Gap of a valence-bond solid of spins 3/2 and 5/2

An infinite chain repeats the sites A, B, C, D, of spins 3/2, 3/2, 5/2, 5/2. H = Σhᵢ has 3P(3) on AB, 2P(3) + P(4) on BC, 2P(3) + 2P(4) + 3P(5) on CD and 3P(3) + P(4) on DA, where P(J) projects two neighbours on total spin J. Bound the bulk gap Δ.

All bounds are rounded outwards (lower ones down, upper ones up). The percentage width comes from the printed bounds, as does the percentage after “at least”, which is rounded down.

The ground state Ω has n = 1, 2, 3, 2 spin-½ singlets on AB, BC, CD, DA, which caps J at 2, 2, 2, 2, and is unique by the AKLT argument. With x = Sᵢ·Sᵢ₊₁:
AB: J = 0, 1, 2, 3 has x = −15/4, −11/4, −3/4, 9/4, so h = (4x + 15)(4x + 11)(4x + 3)/1920
BC: J = 1, 2, 3, 4 has x = −21/4, −13/4, −1/4, 15/4, so h = −(4x + 21)(4x + 13)(148x − 635)/80640
CD: J = 0, 1, 2, 3, 4, 5 has x = −35/4, −31/4, −23/4, −11/4, 5/4, 25/4, so h = (4x + 35)(4x + 31)(4x + 23)(176x² − 1464x + 2707)/23224320
DA: J = 1, 2, 3, 4 has x = −21/4, −13/4, −1/4, 15/4, so h = −(4x + 21)(4x + 13)(116x − 475)/40320

Upper bounds. The single mode ΣuᵢSᵢᶻΩ is orthogonal to Ω. Sᵢᶻ raises a bond's total spin J by at most 1, so the bond costs K|uᵢ − uᵢ₊₁|², with K the product of the top J's probability, the mean squared matrix element and the first penalty. Correlations are ⟨SᵢᶻSⱼᶻ⟩ = (Sᵢ+1)(Sⱼ+1)/3 times −n/(n+2) for each bond between.
bond | J: probability | squared element | K | −n/(n+2)
AB | 0: 1/6, 1: 5/12, 2: 5/12 | 2 → 3: 7/20 | 7/16 | −1/3
BC | 1: 9/16, 2: 7/16 | 2 → 3: 32/45 | 28/45 | −1/2
CD | 0: 2/9, 1: 7/15, 2: 14/45 | 2 → 3: 27/20 | 21/25 | −3/5
DA | 1: 9/16, 2: 7/16 | 2 → 3: 32/45 | 14/15 | −1/2
For uᵢ = (−1)ⁱ a cell has energy 10199/900 and squared norm 5254/171, so Δ ≤ 0.369. Multiplying uᵢ by 1, 2, 3, 2 on A, B, C, D changes these to 35203/720 and 5315/38, so Δ ≤ 0.350. Optimizing a plane wave that alters Ω's matrix-product tensors on 1, 2, 3 sites (24, 98, 422 parameters, 0.7 s) gives Δ ≤ 0.349, 0.284, 0.275 at a phase per cell of 0. On 2 sites, waves with Sᶻ = 0, 1, 2 give 0.284, 0.284, 0.799.

On three sites the penalized spins of the two bonds overlap by 6j symbols. The lowest sectors of h₁ + h₂ with several states in which both bonds can be penalized:
sites | total spin | bond spins | overlaps | least nonzero level
ABC | 5/2 | 3 × 3,4 | [[9/20,√7/28]] | 2800E³ − 16800E² + 27323E − 13248 = 0, E = 0.9686
ABC | 7/2 | 3 × 3,4 | [[√2/2,1/√14]] | 14E³ − 84E² + 109E − 36 = 0, E = 0.5220
ABC | 9/2 | 3 × 3,4 | [[√11/4,√5/4]] | 5/4
BCD | 3/2 | 3,4 × 3 | [[9/20], [√7/28]] | 1400E³ − 7000E² + 10041E − 4416 = 0, E = 0.9397
BCD | 5/2 | 3,4 × 3,4 | [[7/10,√21/14], [√21/14,1/14]] | 1225E⁴ − 8575E³ + 18849E² − 14622E + 2880 = 0, E = 0.2943
BCD | 7/2 | 3,4 × 3,4,5 | [[7√2/24,17√42/168,√22/24], [5√462/168,3√22/56,1/√672]] | 14112E⁴ − 141120E³ + 499859E² − 731136E + 360372 = 0, E = 1.022
CDA | 3/2 | 3 × 3,4 | [[9/20,√7/28]] | 700E³ − 4200E² + 6837E − 3312 = 0, E = 0.9598
CDA | 5/2 | 3,4 × 3,4 | [[7/10,√21/14], [√21/14,1/14]] | 1225E⁴ − 9800E³ + 23511E² − 19758E + 4320 = 0, E = 0.3331
CDA | 7/2 | 3,4,5 × 3,4 | [[7√2/24,5√462/168], [17√42/168,3√22/56], [√22/24,1/√672]] | 2352E⁴ − 25872E³ + 99033E² − 155432E + 82668 = 0, E = 1.129
DAB | 5/2 | 3,4 × 3 | [[9/20], [√7/28]] | 1400E³ − 9800E² + 18411E − 9936 = 0, E = 0.9762
DAB | 7/2 | 3,4 × 3 | [[√2/2], [1/√14]] | 7E³ − 49E² + 72E − 27 = 0, E = 0.5966
DAB | 9/2 | 3,4 × 3 | [[√11/4], [√5/4]] | 8E² − 56E + 63 = 0, E = (14 − √70)/4
Over all sectors, listed or not, the nonzero levels are at least 0.5219 on ABC; 0.2942 on BCD; 0.3331 on CDA; 0.5965 on DAB. As H² ≥ Σ(hᵢ + hᵢ₊₁)² − Σhᵢ², and h² is at most its largest weight times h, H² ≥ γH holds with γ, set by CD, equal to 0.2942 + 0.3331 − 3, which is not positive.

Lower bounds. Let εₘ be the least nonzero level of m consecutive terms with open ends. Terms more than 1 apart commute, so their products are ≥ 0, and ‖h‖ ≤ 3. Squaring the block and adding its translates, as Knabe did, then gives Δ ≥ (mεₘ − 3)/(m − 1), which no length below makes positive. More flexibly, a semidefinite program makes Σᵢⱼhᵢhⱼ/(m − |i − j|) − γΣhᵢ/m + Y⊗1 − 1⊗Y ≥ 0 on the block, where Y acts on the excited states of m − 1 terms, within each total spin. Over all translates Y cancels and only distant products are missing, so H² ≥ γH and Δ ≥ γ.
m | largest matrix | εₘ ≥ | its total spin and sites | unknowns in Y | γ | seconds
2 | 4 | 0.2942 | 5/2, BCD | 8 | fails (≈ −1.3) | 0.08
3 | 15 | 0.2947 | 1, BCDA | 114 | 0.0265 | 0.4
4 | 68 | 0.2964 | 5/2, ABCDA | 1743 | 0.232 | 3
5 | 328 | 0.3009 | 0, DABCDA | – | not run | 1

What mattered at m = 4. Each version of that inequality is limited by a worst block state (uncertified), whose products at distance 0, 1, … add up to about the best γ, in units of its energy. With Y = 0 it has 7, 28, 48, 17% of its energy on successive terms, whereas Y forces equal shares, on average over where the block starts.
version | % of its energy in the leading parts of h | products by distance | γ
Y = 0 | CD(3): 44, BC(3): 25, DA(3): 16, AB(3): 7, the rest: 8 | 2.187, −2.714, 0.334, 0.009 | none
no products beyond distance 1 | CD(3): 30, DA(3): 22, BC(3): 21, AB(3): 16, the rest: 11 | 2.291, −2.671 | none
full | CD(3): 40, BC(3): 25, DA(3): 17, AB(3): 11, the rest: 7 | 2.222, −2.301, 0.295, 0.016 | 0.232

So 0.232 ≤ Δ ≤ 0.275, a width of 16% of the upper bound. The bound from the best explicit u above is too high by at least 27%.